A lower bound from overlapping impurity models for an acyclic C₁₃H₁₅ anion in the Hubbard model

The neutral parent is C₁₃H₁₅, with the SMILES [CH2]C=C(C=C)C=CC=C(C=C)C=C. Its 13 carbons, numbered in that order, have one π orbital each, and the 12 bonds are 1–2–3–4–5, 6–7–8–9–10–11, 12–13, 3–6 and 9–12. The Hamiltonian is H = −t Σ hᵢⱼ + U Σ nᵢ↑nᵢ↓, where hᵢⱼ = Σσ (c†ᵢσ cⱼσ + h.c.) hops along a bond. Here t = 1 and U = 3, so energies are in units of t.

We bound E₀, the lowest energy of this finite lattice model with 14 π electrons, by writing H as small impurity models plus free electrons.

Bounds are rounded outwards (lower ones down, upper ones up, after a tiny safety margin that can shift even round values). Gaps and their percentages come from the printed numbers.

The Hückel levels are ±2.101, ±1.932, ±1.259, ±1 (twice), ±0.518 and 0, so 14 free electrons close a shell below a gap of 0.518. The best determinant found, which breaks spin symmetry with |n↑ − n↓| up to 0.75, gives −4.905 and a matrix-product state of bond dimension 320 gives E₀ ≤ −6.522. The difference, 1.617, serves as the correlation energy.

Let P be the spin-summed density matrix of free electrons at a temperature τ. For τ = 0.7, the best of seven tried for single atoms, the chemical potential is 0.20 and the occupations, each rounded from its full value, are 1.93, 1.91, 1.78, 1.69 (×2), 1.47, 1.14, 0.78, 0.48 (×2), 0.36, 0.16 and 0.12. In P, atom i is tied to just one other orbital, its bath fᵢ ∝ Σ Pᵢⱼcⱼ over j ≠ i. Since 3n↑n↓ = 1.5(n − 1)² + 1.5(n − 1), we take from H, for each atom, the two-orbital piece 1.5(nᵢ − 1)² − vΣσ(c†ᵢσfᵢσ + h.c.) + a(nᵢ − 1) + b(Σσ f†ᵢσfᵢσ − 1), with fᵢ normalized. What remains has no interaction, and the lowest energies of all the parts add up to a lower bound, although the fᵢ overlap. A piece's lowest energy is taken over all electron numbers. Below, fᵢ is row i of 100P, rounded and without its smallest entries, for the first of the equivalent atoms; v, a and b are tuned; and the slack is the piece's mean in the symmetry-averaged trial state less its bound.

atoms | fᵢ ∝ | v | a | b | energy ≥ | slack
1, 5, 11, 13 | 55c₂ − 6c₆ − 5c₄ − 3c₃ | 0.42 | −0.63 | −0.25 | −0.3901 | 0.058
2, 4, 10, 12 | 55c₁ + 44c₃ − 5c₅ − 5c₇ | 0.64 | −0.48 | −0.19 | −0.7430 | 0.081
3, 9 | 45c₆ + 44c₂ + 44c₄ − 5c₈ − 3c₁ − 3c₅ | 0.63 | −0.69 | −0.29 | −0.7342 | 0.149
6, 8 | 50c₇ + 45c₃ − 6c₁ − 6c₅ − 5c₉ − 3c₈ | 0.42 | −0.71 | −0.25 | −0.3985 | 0.129
7 | 50c₆ + 50c₈ − 5c₂ − 5c₄ − 5c₁₀ − 5c₁₂ | 0.6 | −0.68 | −0.29 | −0.6818 | 0.101

The 13 pieces add up to at least −7.4796. H's one-body matrix less theirs has eigenvalues e = 0.2838, 0.4495, 0.7130, 0.7615, 0.7626, 0.7636 (twice), 0.7641, 0.7737 (twice), 0.9962, 1.4755 and 1.7692, and the remainder is Σ e(n − 1) over those orbitals, plus (U/2)(14 − 13) = 1.5. With 14 electrons Σ e(n − 1) is at least −2.055, so E₀ ≥ 1.5 − 2.055 − 7.4796 = −8.0346. The 13 pieces' slacks add up to 1.213, which is 80% of the 1.5126 between this and the upper bound. The pieces take so much hopping that the gap at the Fermi level shrinks from 0.518 to almost nothing in the remainder.

With P unrounded, τ sets how far the baths reach. A piece can also be a bond with its baths (orthogonalized to it and each other), any one-body terms and tuned shares of U. Each bound is found and verified in about 0.1 s for atoms and 0.4 s for bonds, and gaps are shares of the correlation energy.

τ | neighbours' share of Σ Pᵢⱼ², i ≠ j | E₀ ≥ from 13 atoms | gap | E₀ ≥ from 12 bonds | gap
0.1 | 86% | −8.716 | 136% | −7.382 | 53%
0.2 | 91% | −8.518 | 123% | −7.348 | 51%
0.3 | 94% | −8.324 | 111% | −7.290 | 47%
0.5 | 97% | −8.078 | 96% | −7.136 | 38%
0.7 | 98% | −8.017 | 92% | −7.047 | 32%
1 | 99% | −8.047 | 94% | −7.047 | 32%
2 | 99.9% | −8.190 | 103% | −7.165 | 40%

At τ = 1, the 13 connected triples with their baths (up to six orbitals, 13 s) give E₀ ≥ −6.806, a gap of 18%. Without baths, the bounds and gaps are −12.620 (377%) for atoms, −9.721 (198%) for bonds, −7.799 (79%) for triples and −7.309 (49%) for connected sets of four. At best, −6.806 ≤ E₀ ≤ −6.522. At other U, the best of those temperatures give:

U | best determinant | E₀ ≤ | τ | E₀ ≥ from atoms | gap | τ | E₀ ≥ from bonds | gap
0.5 | −13.728 | −13.793 | 0.1 | −13.921 | 197% | 0.1 | −13.835 | 65%
1 | −11.838 | −12.100 | 0.1 | −12.531 | 165% | 0.1 | −12.225 | 48%
2 | −8.082 | −9.087 | 0.5 | −10.102 | 101% | 0.7 | −9.434 | 35%
4 | −2.450 | −4.325 | 1 | −6.193 | 100% | 1 | −4.987 | 35%
8 | 4.015 | 2.297 | 2 | −0.397 | 157% | 1 | 1.196 | 64%